Certifying the spin gap of the anion of p-quinone methide in the Hubbard model

The neutral parent is C₇H₆O, with the SMILES C=C1C=CC(=O)C=C1. Its eight heavy atoms, numbered in that order, have one π orbital each, and the eight bonds are 1–2–3–4–5–6, 7–8, 2–8 and 5–7. The Hamiltonian is H = −t Σ hᵢⱼ + Σ εᵢnᵢ + U Σ nᵢ↑nᵢ↓, where hᵢⱼ = Σσ (c†ᵢσ cⱼσ + h.c.) hops along a bond. Here t = 1 and U = 6, so energies are in units of t. The site energy εᵢ is −1 on oxygen 6, and 0 elsewhere.

For nine π electrons in this finite lattice model, E(S) is the lowest energy with total spin S. Which spin lies lowest, and by how much?

Bounds are rounded outwards (lower ones down, upper ones up). Gaps and percentages come from the rounded numbers.

The Hückel levels are −2.251, −1.686, −1, −0.724, 0.121, 1, 1.396 and 2.145, so nine free electrons leave an open shell, with one in the orbital at 0.121. Atom by atom, the frontier orbital is (0.71, −0.09, −0.35, 0.13, 0.34, −0.30, 0.13, −0.35) at 0.121.

S | multiplets | free electrons | E(S) ≤ (numerical eigenvector)
1/2 | 2,352 | −11.20 | 0.077
3/2 | 1,344 | −9.48 | 0.596
5/2 | 216 | −7.08 | 1.523
7/2 | 8 | −3.25 | 2.749

The trial states suggest Δ = E(3/2) − E(1/2) ≈ 0.519, but a positive lower bound on Δ needs a lower bound on E(3/2) above 0.077. We minimize ⟨H⟩ over moments for which ⟨A†B⟩ is a positive semidefinite matrix, and verify the dual solution in interval arithmetic. The sector enters as ⟨A†Z⟩ = 0 for Z = Σnᵢ − 9 and the total Sᶻ − S and S⁺, which annihilate a multiplet's top state. Moments are averaged over the symmetry (3↔8, 4↔7). Rung 0 draws A and B from 1, cᵢσ, nᵢ, nᵢ↑nᵢ↓, cᵢ↑cᵢ↓ and the spins Sᵢ, and each later rung adds a family, all together with adjoints, spin-rotated images and i ↔ j.

rung | added | moments | seconds | E(1/2) ≥ | E(3/2) ≥ | Δ ≥ | Δ ≤
0 | – | 246 and 246 | 0.2 | −5.197 | −3.445 | −3.522 | 5.793
1 | nᵢ↓cᵢ↑ on the 8 atoms | 350 and 350 | 0.3 | −0.962 | −0.510 | −0.587 | 1.558
2 | Sᶻᵢcⱼ↑ + S⁻ᵢcⱼ↓ on the 8 bonds | 686 and 686 | 1.0 | −0.406 | 0.062 | −0.015 | 1.002
3 | Sᶻᵢcₖ↑ + S⁻ᵢcₖ↓ on the 10 pairs i, k two bonds apart | 1380 and 1380 | 7.0 | −0.282 | 0.150 | 0.073 | 0.878
4 | S⁺ᵢcⱼ↓ on the 8 bonds | 2064 and 2064 | 22 | −0.257 | 0.279 | 0.202 | 0.853
5 | c†ᵢσ cⱼσ′ and cᵢσ cⱼσ′ on the 8 bonds | 2422 and 2422 | 33 | −0.250 | 0.282 | 0.205 | 0.846
6 | Sᶻᵢ(nⱼ↓ − ½)cⱼ↑ + S⁻ᵢ(nⱼ↑ − ½)cⱼ↓ on the 8 bonds | 3252 and 3252 | 70 | −0.113 | 0.384 | 0.307 | 0.709
7 | nᵢcⱼ↑ on the 8 bonds | 4222 and 4222 | 133 | −0.074 | 0.424 | 0.347 | 0.670

Rung 3 is the first to prove Δ > 0, and the last bracket is 62% as wide as the expected gap. For the other spins, rung 1 without the condition on S⁺ gives E(S) ≥ 0.578 for all S ≥ 5/2. So the ground state is a doublet, and these bounds put every other spin at least 0.347 higher. Here the sectors are small enough for verified Cholesky factorizations of H − E. With the numerical eigenvectors they give 0.0765 ≤ E(1/2) ≤ 0.0766 and 0.5954 ≤ E(3/2) ≤ 0.5955, so 0.5188 ≤ Δ ≤ 0.5190. The differences of each rung's two lower bounds, 0.452, 0.468, 0.432, 0.536, 0.532, 0.497 and 0.498 from rung 1 on, are only estimates. At rung 4, a rotation-invariant mixture with only ⟨S²⟩ ≥ 15/4 has 681 moments and gives E(3/2) ≥ −0.304, a loss of 0.583. Keeping Sᶻ = 3/2 but dropping the condition on S⁺ gives 0.278, a loss of 0.001.

Some uncertified moments at rung 7, beside the symmetry-averaged trial states', are:

moment | S = 1/2, optimum | S = 1/2, trial | S = 3/2, optimum | S = 3/2, trial
⟨Sᶻ₁⟩ | 0.267 | 0.314 | 0.414 | 0.421
⟨Sᶻ₂⟩ | −0.057 | −0.095 | −0.002 | −0.111
⟨Sᶻ₃⟩ | 0.069 | 0.086 | 0.183 | 0.232
⟨Sᶻ₄⟩ | −0.007 | −0.029 | 0.161 | 0.188
⟨Sᶻ₅⟩ | 0.007 | 0.010 | 0.047 | −0.042
⟨Sᶻ₆⟩ | 0.159 | 0.158 | 0.354 | 0.391
⟨h₁₂⟩ | 0.819 | 0.820 | 0.599 | 0.655
⟨h₂₃⟩ | 0.777 | 0.722 | 0.837 | 0.860
⟨h₃₄⟩ | 1.000 | 1.015 | 0.737 | 0.608
⟨h₄₅⟩ | 0.796 | 0.750 | 0.820 | 0.857
⟨h₅₆⟩ | 0.974 | 1.028 | 0.733 | 0.740
electrons per orbital at −1.000 | 1.682 | 1.653 | 1.673 | 1.767
electrons per orbital at −0.724 | 1.615 | 1.671 | 1.150 | 1.094
electrons per orbital at 0.121 | 1.051 | 1.072 | 1.036 | 1.022
electrons per orbital at 1.000 | 0.429 | 0.396 | 0.790 | 0.969
electrons per orbital at 1.396 | 0.403 | 0.409 | 0.515 | 0.365

For other values of U the first rungs give these lower bounds on Δ.

U | E(1/2) ≤ | E(3/2) ≤ | difference | rung 1 | rung 2 | rung 3 | rung 4 | rung 5
1 | −8.756 | −7.345 | 1.411 | 1.242 | 1.335 | 1.362 | 1.384 | 1.386
2 | −6.569 | −5.432 | 1.137 | 0.702 | 0.930 | 0.984 | 1.046 | 1.048
4 | −2.902 | −2.164 | 0.738 | −0.117 | 0.320 | 0.393 | 0.506 | 0.508
8 | 2.673 | 3.070 | 0.397 | −0.859 | −0.193 | −0.095 | 0.038 | 0.042
16 | 11.686 | 11.891 | 0.205 | −1.245 | −0.452 | −0.327 | −0.210 | −0.205